From DQ towards DQG, one inequality at a time: triplet AlAs, (4e, 5o)

The bond length is set to 2.30 Å. H is the Coulomb Hamiltonian of 4 electrons in the 5 natural orbitals of a ³A₂ CASSCF/def2-SVP solution, with 21 inner orbitals (12 a₁, 1 a₂, 4 b₁, 4 b₂) kept full. This finite model is defined by its integrals in double precision, and its lower bounds say nothing about the continuum.

Orbitals (C2v labels; main atomic weights):
1 (a₁): σ on Al; Al 3s 77%, Al 3p 21%
2 (b₁), 3 (b₂): As 4pπ
4 (b₁), 5 (b₂): Al 3pπ

The determinant Φ with occupations |21100⟩ and unpaired spins up lies at −2475.7288 hartree. E is H's lowest triplet eigenvalue, in millihartree (mEh) from there, and −E will be called the correlation energy. Starting from the DQ lower bound, how much does each short violated inequality of type G buy?

Energy bounds are rounded outwards (lower ones down, upper ones up). The gaps and percentages that follow come from the printed numbers.

⟨H⟩ is linear in the one- and two-electron density matrices (the moments), so its minimum under conditions that every state obeys is a lower bound, here certified in interval arithmetic. The minimizing moments are called the optimum. With annihilators a, occupations n = a†a and their total N, ⟨B†B⟩ ≥ 0 for any linear combination B of monomials aa (D), a†a† (Q) or a†a (G). With S_z = S = 1, the sum rules are ⟨X(N↑ − 3)⟩ = ⟨X(N↓ − 1)⟩ = ⟨XS₊⟩ = 0 for X = 1 or a†a.

Full CI (12 ³A₂ functions) gives a state Ψ with the leading weights |21100⟩ 0.9395, |01120⟩ 0.0277, |01102⟩ 0.0277, |02110⟩ 0.0025, |01201⟩ 0.0025 and occupations 1.880, 1.002, 1.002, 0.058, 0.058. Ψ proves E ≤ −28.6725 and is numerically exact, so a lower bound's gap to that is its own slack. DQ gives E ≥ −34.71, a gap of 21% of the correlation energy, and DQG gives E ≥ −28.7713 (0.34%, in 0.2 s). Each step below finds a few monomials that expose a violation in the last optimum, imposes the condition on all their combinations (a small block of its matrix), and minimizes again. Progress is given as a share of the way from DQ to DQG. Moments are uncertified, and those of the DQ optimum include the occupations 1.410, 1.056, 1.056, 0.239, 0.239.

Step 1. The optimum violates G on orbitals 1 [σ on Al] and 3 [As 4pπ]. For B = a†₁↑a₃↓, B†B = (1−n₁↑)n₃↓ = n₃↓ − n₁↑n₃↓ has the mean 0.002 in Ψ, but −0.060 in that optimum. Then E ≥ −34.39, up by 0.32, and 5.4% of the way.

Step 2. The optimum violates G on orbitals 1 [σ on Al] and 2 [As 4pπ]. For B = a†₁↑a₂↓, B†B = (1−n₁↑)n₂↓ = n₂↓ − n₁↑n₂↓ has the mean 0.002 in Ψ, but −0.110 in that optimum. Then E ≥ −31.12, up by 3.27, and 60% of the way.

Step 3. The optimum violates G on orbitals 1 [σ on Al] and 2 [As 4pπ]. For B = a†₂↑a₁↓, B†B = n₁↓(1−n₂↑) = n₁↓ − n₁↓n₂↑ has the rounded mean 0.000 in Ψ, but −0.029 in that optimum. Then E ≥ −31.09, up by 0.03, and 61% of the way.

Step 4. The optimum violates G on orbitals 1 [σ on Al] and 3 [As 4pπ]. For B = a†₃↑a₁↓, B†B = n₁↓(1−n₃↑) = n₁↓ − n₁↓n₃↑ has the rounded mean 0.000 in Ψ, but −0.045 in that optimum. Then E ≥ −30.15, up by 0.94, and 77% of the way.

Step 5. The optimum violates G on orbitals 1 [σ on Al], 2 [As 4pπ] and 4 [Al 3pπ]. Take B₁ = a†₁↑a₄↓ and B₂ = a†₁↑a₂↓.
rounded mean of | Ψ | after step 4
B₁†B₁ = (1−n₁↑)n₄↓ = n₄↓ − n₁↑n₄↓ | 0.028 | 0.030
B₂†B₂ = (1−n₁↑)n₂↓ = n₂↓ − n₁↑n₂↓ | 0.002 | 0.000
B₁†B₂ = (1 − n₁↑)a†₄↓a₂↓ | 0.008 | 0.018
For B = B₁ − 2B₂, the last column gives ⟨B†B⟩ = 0.030 + 4×0.000 − 4×0.018 = −0.042, against 0.004 in Ψ. Then E ≥ −29.84, up by 0.31, and 82% of the way.

Step 6. The optimum violates G on orbitals 1 [σ on Al], 3 [As 4pπ] and 5 [Al 3pπ]. Take B₁ = a†₃↑a₅↓ and B₂ = a†₁↑a₁↓.
rounded mean of | Ψ | after step 5
B₁†B₁ = (1−n₃↑)n₅↓ = n₅↓ − n₃↑n₅↓ | 0.000 | 0.000
B₂†B₂ = (1−n₁↑)n₁↓ = n₁↓ − n₁↑n₁↓ | 0.000 | 0.000
B₁†B₂ = a†₅↓a₃↑a†₁↑a₁↓ = a†₁↑a†₅↓a₃↑a₁↓ | 0.000 | −0.010
In the last column B₁ has a mean square of about zero, which by Cauchy–Schwarz leaves no room for such a cross term. For B = B₁ + B₂, ⟨B†B⟩ = 0.000 + 0.000 − 2×0.010 = −0.020, against 0.000 in Ψ. Then E ≥ −29.71, up by 0.13, and 84% of the way.

Step 7. The optimum violates G on orbitals 1 [σ on Al], 2 [As 4pπ] and 4 [Al 3pπ]. Take B₁ = a†₂↑a₄↓ and B₂ = a†₁↑a₁↓.
rounded mean of | Ψ | after step 6
B₁†B₁ = (1−n₂↑)n₄↓ = n₄↓ − n₂↑n₄↓ | 0.000 | 0.004
B₂†B₂ = (1−n₁↑)n₁↓ = n₁↓ − n₁↑n₁↓ | 0.000 | 0.000
B₁†B₂ = a†₄↓a₂↑a†₁↑a₁↓ = a†₁↑a†₄↓a₂↑a₁↓ | 0.000 | 0.008
In the last column B₂ has a mean square of about zero, which by Cauchy–Schwarz leaves no room for such a cross term. For B = B₁ − B₂, ⟨B†B⟩ = 0.004 + 0.000 − 2×0.008 = −0.012, against 0.000 in Ψ. Then E ≥ −29.63, up by 0.08, and 86% of the way.

Step 8. The optimum violates G on orbitals 1 [σ on Al], 3 [As 4pπ] and 5 [Al 3pπ]. Take B₁ = a†₁↑a₅↓ and B₂ = a†₁↑a₃↓.
rounded mean of | Ψ | after step 7
B₁†B₁ = (1−n₁↑)n₅↓ = n₅↓ − n₁↑n₅↓ | 0.028 | 0.029
B₂†B₂ = (1−n₁↑)n₃↓ = n₃↓ − n₁↑n₃↓ | 0.002 | 0.000
B₁†B₂ = (1 − n₁↑)a†₅↓a₃↓ | −0.008 | −0.013
For B = B₁ + 2B₂, the last column gives ⟨B†B⟩ = 0.029 + 4×0.000 − 4×0.013 = −0.023, against 0.004 in Ψ. Then E ≥ −29.33, up by 0.30, and 91% of the way.

Step 9. The optimum violates G on orbital 4 [Al 3pπ]. For B = a†₄↑a₄↓, B†B = (1−n₄↑)n₄↓ = n₄↓ − n₄↑n₄↓ has the rounded mean 0.0000 in Ψ, but −0.0020 in that optimum. Then E ≥ −29.30, up by 0.03, and 91% of the way.

Step 10. The optimum violates G on orbital 5 [Al 3pπ]. For B = a†₅↑a₅↓, B†B = (1−n₅↑)n₅↓ = n₅↓ − n₅↑n₅↓ has the rounded mean 0.000 in Ψ, but −0.003 in that optimum. Then E ≥ −29.04, up by 0.26, and 95% of the way.

Some later steps, taken in the same way:
step | type | the block's lowest eigenvalue | E ≥ | of the way | gap over −E
15 | G | −0.0025 | −29.00 | 96% | 1.1%
20 | G | −0.0016 | −28.91 | 98% | 0.83%
30 | G | −0.00038 | −28.87 | 98% | 0.69%
40 | G | −0.000084 | −28.85 | 99% | 0.62%

At step 10, withdrawing the block of step 1, 2, 3, 4, 5, 6, 7, 8, 9 or 10 would cost under 0.01, under 0.01, 0.41, 0.41, 0.55, 0.04, 0.04, 0.55, 0.26 or 0.26 mEh. After step 40, the whole matrix still has an eigenvalue of −0.0012 in G.